Ground-state bootstrap of coupled anharmonic modes

On the whole of ℝ³, with ħ = 1, H = ½(p_x² + p_y² + p_z²) + V and
  V = −0.5x² + x⁴ + y² + 0.5y⁴ + 0.5z² + z⁴ − 0.25xyz + 0.1y²z.
Bound the ground energy E₀ on both sides.

Bounds, including derived ones, are rounded outwards (lower ones down, upper ones up). Widths and growth factors come from the printed numbers, and keep two significant digits.

The ground state is invariant under (x, y) → (−x, −y). The partial derivatives of V are
  V_x = 4x³ − 0.25yz − x
  V_y = 2y³ − 0.25xz + 0.2yz + 2y
  V_z = 4z³ − 0.25xy + 0.1y² + z
Stationarity, ⟨[H, O]⟩ = 0, gives
  O = xp_x: ⟨p_x²⟩ = 4⟨x⁴⟩ − 0.25⟨xyz⟩ − ⟨x²⟩
  O = yp_y: ⟨p_y²⟩ = 2⟨y⁴⟩ − 0.25⟨xyz⟩ + 0.2⟨y²z⟩ + 2⟨y²⟩
  O = zp_z: ⟨p_z²⟩ = 4⟨z⁴⟩ − 0.25⟨xyz⟩ + 0.1⟨y²z⟩ + ⟨z²⟩
  O = p_z: 4⟨z³⟩ − 0.25⟨xy⟩ + 0.1⟨y²⟩ + ⟨z⟩ = 0
  O = xp_y − yp_x: −4⟨x³y⟩ + 2⟨xy³⟩ − 0.25⟨x²z⟩ + 0.2⟨xyz⟩ + 0.25⟨y²z⟩ + 3⟨xy⟩ = 0
So E₀ = ⟨ε⟩, with ε = 3x⁴ + 1.5y⁴ + 3z⁴ − 0.625xyz + 0.25y²z − x² + 2y² + z².

Every state has ⟨O†O⟩ ≥ 0, and the ground state also has ⟨O†[H, O]⟩ ≥ 0, as O cannot lower its energy. For O = ∂_x + W, with a polynomial W, these are ⟨P⟩ ≥ 0 and ⟨N⟩ ≥ 0, where
  P = xV_x + W² − W_x, N = ½V_xx − 2WV_x + 0.5|∇W|², and likewise in the other variables.

From below:
  O = ∂_x + x − 0.1yz: P₁ = 4x⁴ + 0.01y²z² − 0.45xyz − 1
  O = ∂_y + 1.6y − 0.1xz: P₂ = 0.01x²z² + 2y⁴ − 0.57xyz + 0.2y²z + 4.56y² − 1.6
  O = ∂_z + 1.5z − 0.1xy + 0.1y²: P₃ = 0.01x²y² − 0.02xy³ + 0.01y⁴ + 4z⁴ − 0.55xyz + 0.4y²z + 3.25z² − 1.5
  ε − 0.5P₁ − 0.5P₂ − 0.5P₃ = x⁴ − 0.005x²y² − 0.005x²z² + 0.01xy³ + 0.495y⁴ − 0.005y²z² + z⁴ + 0.16xyz − 0.05y²z − x² − 0.28y² − 0.625z² + 2.05
This equals 1.6 + Σ vᵀGv, where the positive pivots of G's Gaussian elimination show that it is a sum of squares:
  v = (z², y², xy, x², 1), G = [1, −0.019, 0.012, −0.0575, −0.3125; −0.019, 0.495, 0.005, −0.01, −0.175; 0.012, 0.005, 0.015, 0, 0; −0.0575, −0.01, 0, 1, −0.5; −0.3125, −0.175, 0, −0.5, 0.45], pivots ≈ 1.0, 0.49, 0.015, 1.0, 0.010
  v = (yz, xz, y), G = [0.033, −0.012, −0.025; −0.012, 0.11, 0.08; −0.025, 0.08, 0.07], pivots ≈ 0.033, 0.11, 0.0035
Hence E₀ ≥ 1.6.

From above:
  O = ∂_x + 2.8x: N₄ = −22.4x⁴ + 1.4xyz + 11.6x² + 3.42
  O = ∂_y + 2.1y: N₅ = −8.4y⁴ + 1.05xyz − 0.84y²z − 5.4y² + 0.1z + 3.205
  O = ∂_z + 2.6z: N₆ = −20.8z⁴ + 1.3xyz − 0.52y²z + 0.8z² + 3.88
  −ε − 0.16N₄ − 0.27N₅ − 0.21N₆ = 0.584x⁴ + 0.768y⁴ + 1.368z⁴ − 0.1555xyz + 0.086y²z − 0.856x² − 0.542y² − 1.168z² − 0.027z − 2.22735
This equals −2.98 + vᵀGv:
  v = (z², y², xy, x², z, 1), G = [1.368, 0, 0, 0, 0, −0.62; 0, 0.768, 0, −0.05, 0.043, −0.271; 0, 0, 0.1, 0, −0.07775, 0; 0, −0.05, 0, 0.584, 0, −0.428; 0, 0.043, −0.07775, 0, 0.072, −0.0135; −0.62, −0.271, 0, −0.428, −0.0135, 0.75265], pivots ≈ 1.4, 0.77, 0.10, 0.58, 0.0091, 0.032
Hence E₀ ≤ 2.98.

Give weight 1 to x, y and z and weight 2 to each momentum. Both conditions, for all O up to a total weight, and stationarity, for products of two such O, form a semidefinite program in the moments. Its least and greatest ⟨H⟩ bound E₀, and its duals are checked exactly. The width between the bounds is relative to the zero-point energy, E₀ − min V ≈ 2.22.

constraints | free moments | lower | upper | width | seconds
⟨V⟩ with position moments only | 18 | −0.0626 | none | — | 0.03
weight 2, without ⟨O†[H, O]⟩ ≥ 0 | 16 | 1.66 | none | — | 0.04
weight 2 (13 operators) | 24 | 1.66 | 2.92 | 0.57 | 0.05
weight 3 (32 operators) | 68 | 2.1518 | 2.219 | 0.030 | 0.3
weight 4 (71 operators) | 135 | 2.157022 | 2.1584 | 6.2×10⁻⁴ | 4
weight 5 (140 operators) | 274 | 2.15704816 | 2.1570509 | 1.2×10⁻⁶ | 55

Trial states give E₀ ≤ 2.15737 (Hartree product) and E₀ ≤ 2.15704825 (24 oscillator states a variable). The bootstrap's upper bound passes the first at weight 5.

With constraints left out at weight 3, each bound's distance from the opposite end of the best interval, [2.15704816, 2.15704825], grows by the factor in brackets:

restriction | lower | upper
no O above weight 2 mixes variables | 2.1517 (×1.0) | 2.222 (×1.0)
⟨O†O⟩ only without momenta | 0.75 (×270) | 2.89 (×12)
⟨O†[H, O]⟩ ≥ 0 only to weight 2, stationarity kept | 1.66 (×95) | 2.92 (×12)
no O of weight 3 acts on x | 1.89 (×51) | 2.53 (×6.0)
no O of weight 3 acts on z | 2.00 (×30) | 2.47 (×5.1)

The same constraints bound other means. The further columns are uncertified.

mean of | certified at weight 3 | a loose optimum at weight 2, without ⟨O†[H, O]⟩ ≥ 0 | Hartree product state
z | [−0.014, −0.0008] | −0.0063 | −0.0071
x² | [0.305, 0.341] | 0.50 | 0.33
y² | [0.2642, 0.2684] | 0.31 | 0.27
z² | [0.2501, 0.2595] | 0.33 | 0.26
xy | [−0.0037, 0.0033] | −0.00019 | 0 within 10⁻⁴
y²z² | [0.0661, 0.0756] | 0.10 | 0.069
x²z² | [0.076, 0.100] | 0.16 | 0.084
x⁴ | [0.279, 0.298] | 0.25 | 0.28
p_x² | [0.793, 0.854] | 0.50 | 0.80

The covariance of x and y is in [−0.0037, 0.0033], which leaves its sign open. The variance of y is at least 0.264, so the dipole sum rule makes its polarizability at least 4 × 0.264² ≥ 0.278. The harmonic approximation min V + ½Σω, with min V ≈ −0.063 and ω ≈ 0.99, 1.41, 1.42, gives 1.847, which is provably too low.